Weighted clusters for the transverse-field Ising ferromagnet on the simplex-decorated martini lattice, J = (−0.5, −1, −0.6, −0.8, −0.8), h = 1.5

Spins 1/2 with Pauli matrices X, Y, Z sit on the infinite martini lattice with every site replaced by a fully connected group of sites, one for each of its bonds. Its 2D cell has twelve sites (A1 to A3, B1 to B6, C1 to C3), and C2(0,−1) is C2 shifted by (0,−1) cells. Each cell's 18 bonds form five symmetry classes:
class 1, J₁ = −0.5: A1–B1, A1–B3, A2–B2, A2–B4, A3–B5, A3–B6 (making three-site paths)
class 2, J₂ = −1: B1–B3, B2–B4, B5–B6 (making dimers)
class 3, J₃ = −0.6: C1–C2, C1–C3, C2–C3 (making triangles)
class 4, J₄ = −0.8: B1–B2, B3–B5, B4–B6 (making dimers)
class 5, J₅ = −0.8: A1–C2(0,−1), A2–C1, A3–C3(−1,0) (making dimers)
H = Σ J ZᵢZⱼ − h Σ Xᵢ counts each bond once, with h = 1.5. Bound the ground-state energy per site, e.

Bounds are rounded outwards (lower ones down, upper ones up), and a tiny safety margin can shift even round values. Unless stated otherwise, gaps and percentages come from the printed numbers.

Let z₁, z₂, z₃, z₄, z₅ be the means of ⟨ZZ⟩ over each class and x(A), x(B), x(C) those of ⟨X⟩ over each letter's sites. Then e = −0.25 z₁ − 0.25 z₂ − 0.15 z₃ − 0.2 z₄ − 0.2 z₅ − 0.375 x(A) − 0.75 x(B) − 0.375 x(C). A site's X term anticommutes with its half of its bonds, of norm 0.9 at an A site, 1.15 at a B site and 1 at a C site. Their squares add, so e ≥ −(1/4)√(1.5² + 0.9²) − (1/2)√(1.5² + 1.15²) − (1/4)√(1.5² + 1²) ≥ −1.8331.

Any state bounds e from above. These repeat a unit along the given cell vectors, perhaps with commuting or disjoint gates on top, so that interval arithmetic can evaluate them on the infinite lattice.
optimized unit | repeated by | e ≤
twelve unentangled spins | (1,0) (0,1) | −1.5889
twelve spins with 18 commuting gates exp(−iθSᶻSᶻ), one a bond, in local axes | (1,0) (0,1) | −1.6330
one 12-site cluster | (1,0) (0,1) | −1.6322
two 12-site clusters joined by four 3-site gates | (1,0) (1,−2) | −1.6487

For Anderson's cluster bound, spread one cell's total couplings, −3 for z₁, −3 for z₂, −1.8 for z₃, −2.4 for z₄, −2.4 for z₅, −4.5 for x(A), −9 for x(B) and −4.5 for x(C), over the matching terms in a cluster, to make an operator W. Averaged over its symmetry copies, ⟨W⟩ = 12e in the ground state, so e ≥ λ/12 for its lowest eigenvalue λ. The weights can be tuned, and other terms added with weights that cancel over equivalent places, since neither changes that average. These are five of 35 clusters tried with tuned weights, each the best trade-off of bound and simplicity in its size range, except IV, picked as a weaker contrast:
I, A1 with its three neighbours and four further sites: A1, C2(0,−1), B1, B3, C1(0,−1), C3(0,−1), B2, B5
II, A1 with its three neighbours and six further sites: A1, C2(0,−1), B1, B3, C1(0,−1), C3(0,−1), B2, B5, B4, B6
III, a class-1 bond with its three neighbours and six further sites: A1, B1, B3, C2(0,−1), B2, C3(0,−1), C1(0,−1), B4, A2, B5, A2(0,−1)
IV, a class-3 bond with its three neighbours and six further sites: C1, C2, C3, A2, A1(0,1), B4, B3(0,1), B6, B5(0,1), B5, B6(0,1)
V, a class-3 triangle with two of its three neighbours and eight further sites: C1, C2, C3, A2, A3(1,0), B2, B5(1,0), B4, B6(1,0), B1, B3(1,0), B3, B1(1,0)

The table has certified lower bounds on e, with the number of free weights in brackets. The gap is from a row's best bound to the best trial state's energy, relative to that energy's magnitude, 1.6487.
cluster | sites | bonds by class | equal weights | tuned weights | added pair terms | added three-site terms | gap | seconds
I | 8 | 2+1+3+2+1 | −1.7281 | −1.6676 (3) | −1.6672 (5) | −1.6672 (7) | 1.1% | 0.2
II | 10 | 2+3+3+3+1 | −1.6881 | −1.6624 (6) | −1.6602 (21) | −1.6602 (69) | 0.70% | 3
III | 11 | 4+2+3+2+2 | −1.6994 | −1.6611 (16) | −1.6579 (83) | not run | 0.56% | 23
IV | 11 | 2+2+3+2+2 | −1.7078 | −1.6956 (4) | −1.6946 (9) | not run | 2.8% | 1
V | 13 | 4+4+3+2+2 | −1.6944 | −1.6678 (7) | −1.6631 (28) | not run | 0.87% | 24
On III, tuned weights close 76% of the gap from −1.6994 and added pair terms 6.3%. The 10 sites of II beat the 11 of IV by 0.0344.

Number the sites of II from 1 to 10. Each row's terms share its weight evenly.
for | terms | equal weight | mean in a ground state of that W | tuned weight
z₁ | 1–3, 1–4 | −3 | 0.461 | −3
z₂ | 3–4 | −1 | 0.545 | −2.45
z₂ | 7–9, 8–10 | −2 | 0.372 | −0.55
z₃ | 2–5, 2–6 | −1.2 | 0.304 | −1.91
z₃ | 5–6 | −0.6 | 0.275 | 0.11
z₄ | 3–7, 4–8 | −1.6 | 0.363 | −2.45
z₄ | 9–10 | −0.8 | 0.322 | 0.05
z₅ | 1–2 | −2.4 | 0.492 | −2.4
x(A) | 1 | −4.5 | 0.793 | −4.5
x(B) | 3, 4 | −3 | 0.747 | −7.37
x(B) | 7, 8 | −3 | 0.873 | −1.63
x(B) | 9, 10 | −3 | 0.884 | 0
x(C) | 2 | −1.5 | 0.778 | −3.95
x(C) | 5, 6 | −3 | 0.929 | −0.55
Equal weights let x(B) be 0.747 on site 3 but 0.884 on the equivalent site 9. Tuning gives these two terms the weights −3.7 and 0, and both means become 0.826 in a mixture of the tuned W's lowest states. With these rounded weights, interval Cholesky factorization proves W ≥ −19.9492, so e ≥ −1.6625. The table's −1.6624 comes from a separate certificate, with the weights tuned to seven decimals.

That optimum still tells apart operators that the lattice makes equivalent. Added terms equalize the sets (a), (b) and (c) in turn, each the best of up to four tried, using five of the 15 further free weights.
set | added terms | mean just before its turn | weight
(a) | Z₃Z₈, Z₄Z₇ | 0.298 | 0.904
(a) | Z₃Z₉, Z₄Z₁₀ | 0.256 | −1.072
(a) | Z₇Z₁₀, Z₈Z₉ | 0.295 | 0.168
(b) | Y₃Y₈, Y₄Y₇ | −0.029 | 0.447
(b) | Y₃Y₉, Y₄Y₁₀ | −0.052 | −0.464
(b) | Y₇Y₁₀, Y₈Y₉ | −0.017 | 0.017
(c) | Y₂Y₆, Y₂Y₅ | −0.178 | −0.259
(c) | Y₅Y₆ | −0.144 | 0.259
The 14 earlier weights are now −3, −3.227, 0.227, −2.269, 0.469, −2.433, 0.033, −2.4, −4.5, −8.834, −0.094, −0.072, −4.045, −0.455. With this rounding, W ≥ −19.9239, so e ≥ −1.6604, a gain of 0.0021. With unrounded weights, the three steps bring 45%, 28% and 27% of the gain. The table's −1.6602 comes from a separate certificate, with all 21 free weights tuned to seven decimals.

The best lower bound is the table's entry for III with added pair terms, whose certificate isn't printed. So −1.6579 ≤ e ≤ −1.6487, which is 0.0598 to 0.0690 below the unentangled state's −1.5889. Quantum Monte Carlo on 768 sites at temperature 1/10 gives an uncertified −1.6538 ± 0.0004.
uncertified mean | optimum of cluster III | best trial state | difference × coefficient in e
z₁ | 0.3267 | 0.2553 | 0.0179
z₂ | 0.4358 | 0.4049 | 0.0077
z₃ | 0.3237 | 0.2796 | 0.0066
z₄ | 0.3746 | 0.3307 | 0.0088
z₅ | 0.3346 | 0.2579 | 0.0153
x(A) | 0.8785 | 0.9160 | −0.0141
x(B) | 0.8270 | 0.8549 | −0.0209
x(C) | 0.8722 | 0.9050 | −0.0123
The last column adds up to 0.0090, which differs from cluster III's gap of 0.0092 owing to rounding.

Retuning cluster III, without added terms, at other values of h gives these bounds, beside some of its uncertified means:
h | e ≥ | x(A) | x(B) | x(C)
0 | −1.0501 | 0.00 | 0.00 | 0.00
0.5 | −1.1108 | 0.28 | 0.22 | 0.26
1 | −1.3028 | 0.59 | 0.50 | 0.57
2 | −2.1110 | 0.95 | 0.92 | 0.94
2.5 | −2.5857 | 0.97 | 0.95 | 0.97
3.5 | −3.5593 | 0.99 | 0.98 | 0.98
Used as a trial state at another h, the original ground state has energy e + (−0.25 x(A) − 0.5 x(B) − 0.25 x(C))(h − 1.5), which can't be below that row's bound. Since e ≤ −1.6487, h = 2 gives 0.25 x(A) + 0.5 x(B) + 0.25 x(C) ≤ (−2.1110 + 1.6487)/(−0.5) ≤ 0.925 and h = 1 gives 0.25 x(A) + 0.5 x(B) + 0.25 x(C) ≥ (−1.3028 + 1.6487)/0.5 ≥ 0.691.